A Lovász matrix for a compass model on a square with a triangular roof

Each site has a spin ½ with Pauli matrices X, Y, Z, and a string is a product of these. Enclose the lowest eigenvalue E₀ of
  (a) H = −2Y₁Y₂ − 2X₁X₄ − 2Z₁Z₅ − 2Z₂Z₃ − 2X₂X₅ − 3Y₃Y₄
  (b) H = −3Z₁Z₂ − Y₁Y₄ − X₁X₅ − X₂X₃ − Y₂Y₅ − 3Z₃Z₄

Bounds are rounded outwards (lower ones down, upper ones up). Percentages come from the rounded numbers as printed.

(a) These terms anticommute:
  Y₁Y₂ with X₁X₄, Z₁Z₅, Z₂Z₃, X₂X₅
  X₁X₄ with Z₁Z₅, Y₃Y₄
  Z₁Z₅ with X₂X₅
  Z₂Z₃ with X₂X₅, Y₃Y₄
On any set of mutually anticommuting strings P, Σ⟨P⟩² ≤ 1, because the operator Σ⟨P⟩P has the mean Σ⟨P⟩² and squares to that same number. These inequalities can be added with weights. The weighted sets
  3 × {Z₂Z₃, Y₃Y₄}
  3 × {X₁X₄, Y₃Y₄}
  2 × {Y₁Y₂, Z₂Z₃, X₂X₅}
  2 × {Y₁Y₂, X₁X₄, Z₁Z₅}
  3 × {Y₁Y₂, Z₁Z₅, X₂X₅}
add up to 7⟨Y₁Y₂⟩² + 5⟨X₁X₄⟩² + 5⟨Z₁Z₅⟩² + 5⟨Z₂Z₃⟩² + 5⟨X₂X₅⟩² + 6⟨Y₃Y₄⟩² ≤ 13. By Cauchy–Schwarz, with each squared coupling divided by its coefficient in that sum,
  ⟨H⟩² ≤ 13·(4/7 + 4/5 + 4/5 + 4/5 + 4/5 + 9/6) = 4797/70,
so E₀ ≥ −8.2782.

The strings X₂X₅, Z₂Z₃, Y₃Y₄, X₁X₄, Z₁Z₅ form an odd cycle in which only neighbours anticommute, so such sets need not be optimal. Write H = Σ hₖPₖ, in the order of H's terms. For a real symmetric N ⪰ 0, the operator Σ NₖₗPₖPₗ is a sum of squares, and the entries of anticommuting pairs drop out of it. With Nₖₗ = −5hₖhₗ for commuting pairs, take N =
  [19, −7, 19, −7, 19, −30]
  [−7, 25, 6, −20, −20, 11]
  [19, 6, 27, −20, 11, −30]
  [−7, −20, −20, 26, 6, 11]
  [19, −20, 11, 6, 27, −30]
  [−30, 11, −30, 11, −30, 48]
It is positive semidefinite, since
  xᵀNx = (1/19)(19x₁ − 7x₂ + 19x₃ − 7x₄ + 19x₅ − 30x₆)² + (1/228)(−x₂ − x₄ + 12x₆)² + (1/8)(13x₂ + 8x₃ − 13x₄ − 8x₅)² + (5/264)(−7x₂ + 11x₄)² + (4/11)x₂².
All cross terms cancel in 5H² + Σ NₖₗPₖPₗ = 5·29 + 172. So H² ≤ 317/5 and E₀ ≥ −7.9625.

For an upper bound, take these blocks side by side (unnormalized, with Z = 1 on ↑):
  6|↑↑↑⟩ − |↑↓↑⟩ + 2|↑↓↓⟩ − 2|↓↑↑⟩ + |↓↑↓⟩ − |↓↓↑⟩ − 2|↓↓↓⟩ on sites 1, 2 and 5, with ⟨X₁⟩ = −10/17, ⟨Z₂⟩ = 31/51, ⟨Y₁Y₂⟩ = 20/51, ⟨Z₁Z₅⟩ = 11/17, ⟨X₂X₅⟩ = 10/17
  2|↑↑⟩ − 2|↑↓⟩ − |↓↑⟩ − |↓↓⟩ on sites 3 and 4, with ⟨Z₃⟩ = 3/5, ⟨X₄⟩ = −3/5, ⟨Y₃Y₄⟩ = 4/5
A term's mean is the product of its parts' means in the blocks. This gives ⟨H⟩ = −2·(20/51) − 2·(−10/17)·(−3/5) − 2·(11/17) − 2·(31/51)·(3/5) − 2·(10/17) − 3·(4/5) = −1808/255 ≤ −7.0901.

Hence −7.9625 ≤ E₀ ≤ −7.0901, a gap of 12% of the trial energy's depth below the spectrum's mean (at 0). Numerically (uncertified) E₀ ≈ −7.5872, so the upper bound has 57% of the slack.

(b) These terms anticommute:
  Z₁Z₂ with Y₁Y₄, X₁X₅, X₂X₃, Y₂Y₅
  Y₁Y₄ with X₁X₅, Z₃Z₄
  X₁X₅ with Y₂Y₅
  X₂X₃ with Y₂Y₅, Z₃Z₄
The weighted sets
  3 × {X₂X₃, Z₃Z₄}
  3 × {Y₁Y₄, Z₃Z₄}
  2 × {Z₁Z₂, Y₁Y₄, X₁X₅}
  2 × {Z₁Z₂, X₂X₃, Y₂Y₅}
  3 × {Z₁Z₂, X₁X₅, Y₂Y₅}
add up to 7⟨Z₁Z₂⟩² + 5⟨Y₁Y₄⟩² + 5⟨X₁X₅⟩² + 5⟨X₂X₃⟩² + 5⟨Y₂Y₅⟩² + 6⟨Z₃Z₄⟩² ≤ 13. By Cauchy–Schwarz,
  ⟨H⟩² ≤ 13·(9/7 + 1/5 + 1/5 + 1/5 + 1/5 + 9/6) = 3263/70,
so E₀ ≥ −6.8275.

The strings Y₁Y₄, Z₃Z₄, X₂X₃, Y₂Y₅, X₁X₅ form an odd cycle in which only neighbours anticommute, so such sets need not be optimal. With Nₖₗ = −5hₖhₗ for commuting pairs, take N =
  [42, −5, 13, −5, 14, −45]
  [−5, 7, 2, −5, −5, 5]
  [13, 2, 7, −5, 3, −15]
  [−5, −5, −5, 6, 1, 6]
  [14, −5, 3, 1, 7, −15]
  [−45, 5, −15, 6, −15, 50]
It is positive semidefinite, since
  xᵀNx = (1/6)(−5x₁ − 5x₂ − 5x₃ + 6x₄ + x₅ + 6x₆)² + (1/102)(−55x₁ + 17x₂ − 13x₃ − 25x₅ + 60x₆)² + (1/204)(23x₁ + 11x₃ + 12x₅ − 22x₆)² + (7/12)(x₁ + x₃ − 2x₆)² + 4(−x₁ + x₆)² + x₁².
All cross terms cancel in 5H² + Σ NₖₗPₖPₗ = 5·22 + 119. So H² ≤ 229/5 and E₀ ≥ −6.7676.

For an upper bound, start from the uniform mixture with Z₁Z₂ = Z₃Z₄ = 1. With c = cos θ and s = sin θ, U = exp(iθG/2) has U†PU = cP + i·sPG if P anticommutes with G. Apply U in turn for
  G = Z₁X₂Y₅, c₁ = 24/25, s₁ = 7/25
  G = Y₁Z₂X₅, c₂ = 24/25, s₂ = −7/25
  G = Y₁Z₃X₄, c₃ = 40/41, s₃ = 9/41
  G = X₂Y₃Z₄, c₄ = 40/41, s₄ = −9/41
Only products of the fixed strings have nonzero means in the starting state, so ⟨Z₁Z₂⟩ = c₁c₂c₃c₄ = 36864/42025, ⟨Y₁Y₄⟩ = s₃c₄ = 360/1681, ⟨X₁X₅⟩ = −c₁s₂c₃ = 1344/5125, ⟨X₂X₃⟩ = −c₃s₄ = 360/1681, ⟨Y₂Y₅⟩ = s₁c₄ = 56/205, ⟨Z₃Z₄⟩ = c₃c₄ = 1600/1681. This gives ⟨H⟩ = −3·(36864/42025) − 360/1681 − 1344/5125 − 360/1681 − 56/205 − 3·(1600/1681) ≤ −6.4507.

Hence −6.7676 ≤ E₀ ≤ −6.4507, a gap of 4.9% of the trial energy's depth below the spectrum's mean (at 0). Numerically E₀ ≈ −6.6264, so the upper bound has 55% of the slack.